Do the charges −1, −0.95 and 1 bind at masses 1, 0.8 and 1/4?

In the 3D continuum (ħ = 1), three particles with masses 1, 0.8 and 1/4 and charges −1, −0.95 and 1 have
H = p₁²/2 + 5p₂²/8 + 2p₃² + 0.95/r₁₂ − 1/r₁₃ − 0.95/r₂₃.
E is the bottom of the spectrum at zero total momentum.

Final and intermediate bounds are rounded outwards (lower ones down, upper ones up), with their coefficients rounded in the safe direction. Percentages come from the printed numbers.

1. The threshold. The atom 13 has reduced mass 0.2 and energy −0.1 and the atom 23 has reduced mass 4/21 and energy −361/4200, so binding means E < −0.1.

2. One exponential. Any state's mean energy bounds E from above. Put r₁₂ = x + y, r₁₃ = x + z, r₂₃ = y + z, with volume r₁₂r₁₃r₂₃ dx dy dz. For the weight exp(−αx − βy − γz), let Π = αβγ. In units of 1/Π³, the overlap (the integral of 1) is 2(α + β + γ)(αβ + αγ + βγ) − 4Π, and the integral of 1/r₁₂ is 2α²β² + (α + β + γ)Π. By parts, ψ = e^(−F) has ⟨p²⟩ = ⟨∇²F⟩/2. Between two exponentials with exponents a, b and a′, b′ at a particle, its p² gives (a + b)(a′ + b′) − (ab′ + a′b)(1 − cos θ), with θ the angle there, and the integral of 1 − cos θ₁ is 4α²(β + γ). Take ψ = exp(−r₁₂/2 − 13r₁₃/2).
ψ² has (α, β, γ) = (14, 1, 13), Π = 182 and overlap 2·28·209 − 4·182 = 10976. 1/r₁₂ gives 2·14² + 5096 = 5488, 1/r₁₃ gives 2·182² + 5096 = 71344 and 1/r₂₃ gives 2·13² + 5096 = 5434.
Then p₁² gives (1/2)·5488 + (13/2)·71344 = 466480, p₂² gives (1/2)·5488 = 2744 and p₃² gives (13/2)·71344 = 463736. The kinetic energy is (1/2)·466480 + (5/8)·2744 + 2·463736 = 1162427 and the net attraction is −0.95·5488 + 71344 + 0.95·5434 = 71292.7.
Multiplying the exponents by λ gives ⟨H⟩ ≤ 105.91λ² − 6.4953λ. At λ ≈ 0.03066, E ≤ −6.4953²/(4·105.91) ≤ −0.09958. That is 0.42% above −0.1.

3. Two exponentials. Take ψ = φ + 0.9χ, with φ = exp(r₁₂ − 6r₁₃ − 11r₂₃) and χ = exp(−r₁₂ − 11r₁₃ − r₂₃).
φ² has (α, β, γ) = (10, 20, 34), Π = 6800 and overlap 2·64·1220 − 4·6800 = 128960. 1/r₁₂ gives 2·200² + 435200 = 515200, 1/r₁₃ gives 2·340² + 435200 = 666400 and 1/r₂₃ gives 2·680² + 435200 = 1360000.
Then p₁² gives −515200 + 6·666400 = 3483200, p₂² gives −515200 + 11·1360000 = 14444800 and p₃² gives 6·666400 + 11·1360000 = 18958400. The kinetic energy is (1/2)·3483200 + (5/8)·14444800 + 2·18958400 = 48686400 and the net attraction is −0.95·515200 + 666400 + 0.95·1360000 = 1468960.
φχ has (α, β, γ) = (17, 12, 29), Π = 5916 and overlap 2·58·1045 − 4·5916 = 97556. 1/r₁₂ gives 2·204² + 343128 = 426360, 1/r₁₃ gives 2·493² + 343128 = 829226 and 1/r₂₃ gives 2·348² + 343128 = 585336. The three 1 − cos θ give 47396, 26496 and 97556.
Then p₁² gives 60·97556 + 5·47396 = 6090340, p₂² gives 20·97556 − 10·26496 = 1686160 and p₃² gives 204·97556 − 127·97556 = 7511812. The kinetic energy is (1/2)·6090340 + (5/8)·1686160 + 2·7511812 = 19122644 and the net attraction is −0.95·426360 + 829226 + 0.95·585336 = 980253.2.
χ² has (α, β, γ) = (24, 4, 24), Π = 2304 and overlap 2·52·768 − 4·2304 = 70656. 1/r₁₂ gives 2·96² + 119808 = 138240, 1/r₁₃ gives 2·576² + 119808 = 783360 and 1/r₂₃ gives 2·96² + 119808 = 138240.
Then p₁² gives 138240 + 11·783360 = 8755200, p₂² gives 138240 + 138240 = 276480 and p₃² gives 11·783360 + 138240 = 8755200. The kinetic energy is (1/2)·8755200 + (5/8)·276480 + 2·8755200 = 22060800 and the net attraction is −0.95·138240 + 783360 + 0.95·138240 = 783360.
Relative to φ², the other two have the weights 1.8·(100/87)³ ≈ 2.7334727 and 0.81·(425/144)³ ≈ 20.824009. The sums are about 1866968 for the norm, 560351900 for the kinetic energy and 20461150 for the attraction.
Multiplying the exponents by λ gives ⟨H⟩ ≤ 300.141λ² − 10.9595λ. At λ ≈ 0.01826, E ≤ −10.9595²/(4·300.141) ≤ −0.10004.

Result: E ≤ −0.10004. The system is bound by at least 0.10004 − 0.1 = 0.00004, or about 0.040% of the atom's binding energy, which step 2's state missed. A large basis gives −0.10259 (uncertified), so the proof finds about 1.5% of the binding.
Step 3's state has ⟨1/r₁₂⟩ ≤ 0.0446, ⟨1/r₁₃⟩ ≈ 0.188 and ⟨1/r₂₃⟩ ≈ 0.0571. So it stays below −0.1 while the coefficient of 1/r₁₂ is under 0.95 + 0.00004/0.0446 ≥ 0.95089.

Second case. Three particles with masses 1, 0.8 and 1/4 and charges −1, −1.05 and 1 have
H = p₁²/2 + 5p₂²/8 + 2p₃² + 1.05/r₁₂ − 1/r₁₃ − 1.05/r₂₃.

1. The threshold. The atom 13 has reduced mass 0.2 and energy −0.1 and the atom 23 has reduced mass 4/21 and energy −0.105, so binding means E < −0.105. Far away, particle 1 feels 1/(20r), so any binding has to come from short distances.

2. One exponential. Take ψ = exp(−r₁₂/2 − 13r₂₃/2).
ψ² has (α, β, γ) = (1, 14, 13), Π = 182 and overlap 2·28·209 − 4·182 = 10976. 1/r₁₂ gives 2·14² + 5096 = 5488, 1/r₁₃ gives 2·13² + 5096 = 5434 and 1/r₂₃ gives 2·182² + 5096 = 71344.
Then p₁² gives (1/2)·5488 = 2744, p₂² gives (1/2)·5488 + (13/2)·71344 = 466480 and p₃² gives (13/2)·71344 = 463736. The kinetic energy is (1/2)·2744 + (5/8)·466480 + 2·463736 = 1220394 and the net attraction is −1.05·5488 + 5434 + 1.05·71344 = 74582.8.
Multiplying the exponents by λ gives ⟨H⟩ ≤ 111.188λ² − 6.79508λ. At λ ≈ 0.03056, E ≤ −6.79508²/(4·111.188) ≤ −0.10381. That is 1.1% above −0.105.

3. Two exponentials. Take ψ = φ + 0.9χ, with φ = exp(−10r₁₃ − 3r₂₃) and χ = exp(−r₁₂ − r₁₃ − 10r₂₃).
φ² has (α, β, γ) = (20, 6, 26), Π = 3120 and overlap 2·52·796 − 4·3120 = 70304. 1/r₁₂ gives 2·120² + 162240 = 191040, 1/r₁₃ gives 2·520² + 162240 = 703040 and 1/r₂₃ gives 2·156² + 162240 = 210912.
Then p₁² gives 10·703040 = 7030400, p₂² gives 3·210912 = 632736 and p₃² gives 10·703040 + 3·210912 = 7663136. The kinetic energy is (1/2)·7030400 + (5/8)·632736 + 2·7663136 = 19236932 and the net attraction is −1.05·191040 + 703040 + 1.05·210912 = 723905.6.
φχ has (α, β, γ) = (12, 14, 24), Π = 4032 and overlap 2·50·792 − 4·4032 = 63072. 1/r₁₂ gives 2·168² + 201600 = 258048, 1/r₁₃ gives 2·288² + 201600 = 367488 and 1/r₂₃ gives 2·336² + 201600 = 427392. The three 1 − cos θ give 21888, 28224 and 59904.
Then p₁² gives 20·63072 − 10·21888 = 1042560, p₂² gives 33·63072 − 3·28224 = 1996704 and p₃² gives 143·63072 − 103·59904 = 2849184. The kinetic energy is (1/2)·1042560 + (5/8)·1996704 + 2·2849184 = 7467588 and the net attraction is −1.05·258048 + 367488 + 1.05·427392 = 545299.2.
χ² has (α, β, γ) = (4, 22, 22), Π = 1936 and overlap 2·48·660 − 4·1936 = 55616. 1/r₁₂ gives 2·88² + 92928 = 108416, 1/r₁₃ gives 2·88² + 92928 = 108416 and 1/r₂₃ gives 2·484² + 92928 = 561440.
Then p₁² gives 108416 + 108416 = 216832, p₂² gives 108416 + 10·561440 = 5722816 and p₃² gives 108416 + 10·561440 = 5722816. The kinetic energy is (1/2)·216832 + (5/8)·5722816 + 2·5722816 = 15130808 and the net attraction is −1.05·108416 + 108416 + 1.05·561440 = 584091.2.
Relative to φ², the other two have the weights 1.8·(65/84)³ ≈ 0.8340166 and 0.81·(195/121)³ ≈ 3.390258. The sums are about 311459.7 for the norm, 76762370 for the kinetic energy and 3158914 for the attraction.
Multiplying the exponents by λ gives ⟨H⟩ ≤ 246.461λ² − 10.1422λ. At λ ≈ 0.02058, E ≤ −10.1422²/(4·246.461) ≤ −0.10434.

Result: E ≤ −0.105, the threshold itself. The trial states reach only −0.10434, so they fail to prove binding. A large basis reaches −0.10819 (uncertified).